The π population of C4 in the 2,2′-bipyridine radical anion from energy bounds alone

The 2,2′-bipyridine radical anion, C₁₀H₈N₂⁻, has the SMILES c1ccc(-c2ccccn2)nc1 when neutral, whose order numbers its heavy atoms. It is held planar, with these (y, z) in Å and their images under (y, z) → (−y, −z): C1 (0.07, 3.51), C2 (−1.18, 2.85), C3 (−1.22, 1.47), C4 (0, 0.72), C9 (−1.21, −2.70), N10 (−1.22, −1.38). Hydrogens lie on the outer bisectors, with C–H = 1.09 Å. Ĥ is the Coulomb Hamiltonian of 9 of its 13 valence π electrons (74 electrons in all are frozen) in 8 orbitals: π₃² π₄² π₅² π₆² π₇¹ of Hartree–Fock (ROHF) in 6-31G, and the lowest 3 of the 5 virtual π combinations closest to the STO-3G space. Its rounded integrals define a finite-basis problem, not the continuum one. Energies are in mEh, with totals counted from E(ROHF) = −491.992 Eh. The spin-averaged Fock levels are π₃ −228 (19% each on C1 and C8), π₄ −221 (17% each on C2 and C7), π₅ −209 (16% each on C3 and C6), π₆ −134 (18% each on C1 and C8), π₇ 134 (18% each on C4 and C5), π₈ 381 (17% each on C2 and C7), π₉ 392 (16% each on C12 and C9) and π₁₀ 425 (17% each on C4 and C5). Percentages are uncertified weights of orbitals on atoms and, below, of vectors in excitations i → a of the ROHF determinant (only the largest are listed).

ψ is the lowest of 1176 ²Au states (in C₂h), and A is the π population of C4, the number of electrons in its atomic orbital, averaged over its C₂h images. Operators are projected on these states. Atomic orbitals are the valence STO-3G functions, projected on all valence π orbitals, inactive ones included, and Löwdin-orthogonalized. Enclose ⟨A⟩ in ψ from the concavity of the lowest energy of Ĥ + λA, using a sharp floor under the second level and these trial states, found anew at each λ in fixed orbitals: configuration interaction truncated by excitation rank. Bounds are rounded outwards. Widths are taken from the printed bounds; other table entries, intermediate steps and diagnostics use unrounded values.

As exceptions, the worked example's bounds on ⟨A⟩, its δ, each λ* and ratios quoted in the text come from the printed numbers. The Ritz bound U is rounded up, and Temple's L down.

Shell by shell, ROHF gives 0.3568 (frozen electrons) + 2×0.1175 (π₃) + 2×0.0010 (π₄) + 2×0.0330 (π₅) + 2×0.0953 (π₆) + 0.1810 (π₇) ≈ 1.03. A's spectrum lies between A₋ = 0.35 and A₊ = 1.61. With ψ as a trial state, the lowest ²Au level of Ĥ + λ(A − 1.03) obeys E₀(λ) ≤ E₀(0) + λ(⟨A⟩ − 1.03). So ⟨A⟩ is enclosed by a Ritz bound U ≥ E₀(0) and Temple's L = E − σ²/(β − E) ≤ E₀(±λ), where E and σ are a trial state's mean energy and spread. β is the second level (at λ = 0, 83% π₇ → π₉) rounded down, and is proved by an untimed Cholesky factorization after lifting the lowest state. λ is in mEh.

CISDT (492 functions) has U = −51.4. At λ = 500, L = −80.36 − 42.987²/(3 + 80.36) ≈ −102.6, so ⟨A⟩ ≥ 1.03 + (−102.6 + 51.4)/500 ≈ 0.92. At λ = −500, L = −103.07 − 54.580²/(84 + 103.07) ≈ −119.0, so ⟨A⟩ ≤ 1.03 + (−51.4 + 119.0)/500 ≈ 1.17.
λ | E | σ | β | L | ⟨A⟩
−1000 | −225.8 | 63.0 | −67 | −250.9 | ≤ 1.23
−500 | −103.1 | 54.6 | 84 | −119.0 | ≤ 1.17
−200 | −62.5 | 54.6 | 106 | −80.2 | ≤ 1.18
−100 | −55.3 | 54.1 | 103 | −73.8 | ≤ 1.26
0 | −51.5 | 53.1 | 96 | −70.6 | –
100 | −50.9 | 51.5 | 85 | −70.5 | ≥ 0.83
200 | −53.7 | 49.5 | 70 | −73.6 | ≥ 0.91
500 | −80.4 | 43.0 | 3 | −102.6 | ≥ 0.92
1000 | −193.0 | 49.7 | −156 | −259.9 | ≥ 0.82

Summed over excited states, the uncertified curvature −E₀″(0) is χ = 2×0.123²/244 (58% π₃ → π₇) + 2×0.0882²/362 (45% π₆ → π₈) + 2×0.137²/377 (57% π₆ → π₁₀) + 2×0.0657²/464 (44% π₄ → π₁₀) + … ≈ 0.000331. If the uncertainty δ = U − L(0) = 19.2 and χ stayed constant, ±λ would give a width of 2δ/λ + χλ, which is least, 0.23, at λ* = √(38.4/0.000331) ≈ 340. Of the actual 0.25, rounding aside, about 67% comes from curvature, 29% from the errors of L and the rest from the error of U. Upper bounds E cannot replace L: doing so at λ = ±2 would claim [1.05143, 1.05210], and miss the true 1.05276.

For each trial space, trying round λ in a range set by λ*, the excitation gap and A's spread, and with the width in units of 0.0213, the distance from ROHF's 1.0315 to the uncertified true 1.0528:
trial | dimension | ms each | δ | λ* | best λ tried | lower | upper | width
ROHF | 1 | <0.1 | 420 | 1600 | 200, −500 | A₋ | A₊ | 59
CIS | 16 | 0.4 | 390 | 1500 | ±500 | A₋ | A₊ | 59
CISD | 140 | 2 | 24 | 380 | ±200 | 0.86 | 1.23 | 17
CISDT | 492 | 18 | 19 | 340 | ±500 | 0.92 | 1.17 | 12
CISDTQ | 919 | 110 | 0.55 | 58 | ±50 | 1.033 | 1.073 | 1.9
CISDTQ5 | 1132 | 210 | 0.30 | 43 | ±50 | 1.038 | 1.067 | 1.4
CISDTQ56 | 1174 | 230 | 0.00065 | 2.0 | ±2 | 1.0521 | 1.0535 | 0.066

From CISDT to CISDTQ56, δ shrinks 29000-fold and the width 180-fold. The ROHF value, 1.03152, is first excluded by CISDTQ, and CISDTQ56 proves that correlation in this space raises ⟨A⟩ by 0.0205 to 0.0220. Of the uncertified shift, 0.0213, changes of occupation (chiefly π₄ −0.037, π₅ −0.039, π₆ −0.038, π₈ +0.044 and π₉ +0.044) supply 0.0019. The other 0.0194 is off-diagonal, A_pq times the density matrix, with its largest terms from π₃–π₇ (2×0.146×0.0359 ≈ 0.010) and π₆–π₁₀ (2×0.129×0.0251 ≈ 0.0065).